Flux 0 or π in the Hubbard model on a chain with triangles and three sites per cell

Spin-½ electrons move on an infinite one-dimensional lattice with sites A, B and C in each cell. Each cell's bonds, with the far end's cell offset in brackets, are of four types:
  α: A–C, A–C(1)
  β: B–C
  γ: A–A(1)
  δ: C–C(1)
Coordination numbers are 4 for A, 1 for B, and 5 for C.

  H = −Σ_bonds t T_ij + Σ_sites U d_i,

with T_ij = Σ_σ (c†_iσ c_jσ + h.c.), n_i = n_i↑ + n_i↓ and d_i = n_i↑ n_i↓. Here t = 1 and U = 5. In a second model t has the opposite sign on A–C, in every cell. Which has the lower ground-state energy per site e, at n = 1/3, 2/3, 1, 4/3 and 5/3 electrons per site?

Bounds are rounded outwards (lower ones down, upper ones up). Gaps come from the printed numbers.

Only the product of signs around a ring matters. The mean diagonal element of the k-th power of the matrix −t_ij sums closed walks of k steps. For k = 2 to 5 it is 10/3, −4, 30 and −230/3 in the first model, and 10/3, 4, 30 and 230/3 in the second, so rings of three sites tell them apart.

Lower bounds come from Anderson's argument. In a symmetry-averaged state equivalent terms have equal means, so one cell of H − μ Σ n_i has the same mean as any cluster operator h with the same total coefficient for each type of term. That mean is at least the lowest level of h over all particle numbers, or the sum of these if several clusters share h. In the second model the symmetries may change signs of c, so within a type a hopping on a reversed bond counts with a minus sign. The coefficients are optimized on the sites A0 A1 B1 C1 (I) and B0 C0 B1 C1 (II), and then on A0 C0 A1 B1 C1 A2 C2, there with T_ij and S_i·S_j allowed on further pairs (S_i the spin at i), in 2 s a point. Sites are named by position, so B1 is site B of cell 1. Upper bounds are from matrix-product states of bond dimension up to 56. The gap between the two is given relative to the energy that the upper bound gains over uncorrelated sites, filled at random so as to minimize just the on-site terms.

For the first model at n = 1, with sites numbered from 1 as listed, the coefficients on four sites, at μ = 4.08, round to
  h on I = −2(T_14 + T_24)/2 − 0.14 T_34 − T_12 + 5(d_1 + d_2)/2 + 0.69 d_3 + 1.54 d_4 − 4.08(n_1 + n_2)/2 − 0.55 n_3 − 1.63 n_4.
  h on II = −0.86(T_12 + T_34)/2 − T_24 + 4.31(d_1 + d_3)/2 + 3.46(d_2 + d_4)/2 − 3.53(n_1 + n_3)/2 − 2.45(n_2 + n_4)/2.
With 0, 1, 2, … electrons the lowest levels are about 0.00, −3.92, −7.24, −7.83, −8.153, −8.145, −7.88, −6.75, −5.29 on I; 0.00, −2.48, −4.64, −6.32, −7.510, −7.40, −6.99, −5.84, −4.19 on II. The proved minima give e ≥ [−8.1528 − 7.5096 + 4.08 × 3]/3 ≥ −1.141.

For the second, the coefficients on four sites, at μ = 1.07, round to
  h on I = −T_14 + T_24 − 0.14 T_34 − T_12 + 2.5 d_1 + 2.5 d_2 + 0.69 d_3 + 1.54 d_4 − 0.53 n_1 − 0.54 n_2 − 0.21 n_3 + 0.02 n_4.
  h on II = −0.86(T_12 + T_34)/2 − T_24 + 4.31(d_1 + d_3)/2 + 3.46(d_2 + d_4)/2 − 0.86(n_1 + n_3)/2 − 1.09(n_2 + n_4)/2.
The levels are about 0.00, −1.54, −2.74, −3.07, −3.154, −2.91, −2.39, 0.87, 4.71 on I; 0.00, −1.69, −2.88, −3.33, −3.480, −2.33, −0.69, 1.43, 3.87 on II. The proved minima give e ≥ [−3.1540 − 3.4796 + 1.07 × 3]/3 ≥ −1.142. A separate certificate, not shown, has less rounded coefficients, and its own minima over all particle numbers give −1.141.

The table's other lower bounds, including all those on 7 sites, come from separate certificates that are not shown. Unless stated otherwise, what follows uses the better lower bound in each row.
n | model | lower bound, 4 sites | lower bound, 7 sites | upper bound | uncorrelated sites | gap
1/3 | first | −1.264 | −1.047 | −0.957 | 0 | 9.4%
1/3 | second | −0.884 | −0.744 | −0.673 | 0 | 11%
2/3 | first | −1.678 | −1.143 | −1.046 | 0 | 9.3%
2/3 | second | −1.315 | −0.985 | −0.862 | 0 | 14%
1 | first | −1.141 | −0.697 | −0.603 | 0 | 16%
1 | second | −1.141 | −0.697 | −0.603 | 0 | 16%
4/3 | first | 0.351 | 0.681 | 0.802 | 1.667 | 14%
4/3 | second | −0.011 | 0.524 | 0.621 | 1.667 | 9.3%
5/3 | first | 2.449 | 2.590 | 2.660 | 3.333 | 10%
5/3 | second | 2.070 | 2.286 | 2.376 | 3.333 | 9.4%

The second energy minus the first lies, at
  n = 1/3: between −0.744 + 0.957 = 0.213 and −0.673 + 1.047 = 0.374, so the first model is lower.
  n = 2/3: between −0.985 + 1.046 = 0.061 and −0.862 + 1.143 = 0.281, so the first model is lower.
  n = 1: between −0.697 + 0.603 = −0.094 and −0.603 + 0.697 = 0.094, so these bounds do not decide. The energies are in fact equal: up to signs of c the second model reverses every t, and so does particle–hole conjugation.
  n = 4/3: between 0.524 − 0.802 = −0.278 and 0.621 − 0.681 = −0.06, so the second model is lower.
  n = 5/3: between 2.286 − 2.660 = −0.374 and 2.376 − 2.590 = −0.214, so the second model is lower.
The 4-site bounds already decide n = 1/3 and 5/3. By continuity the two energies cross between n = 2/3 and 4/3.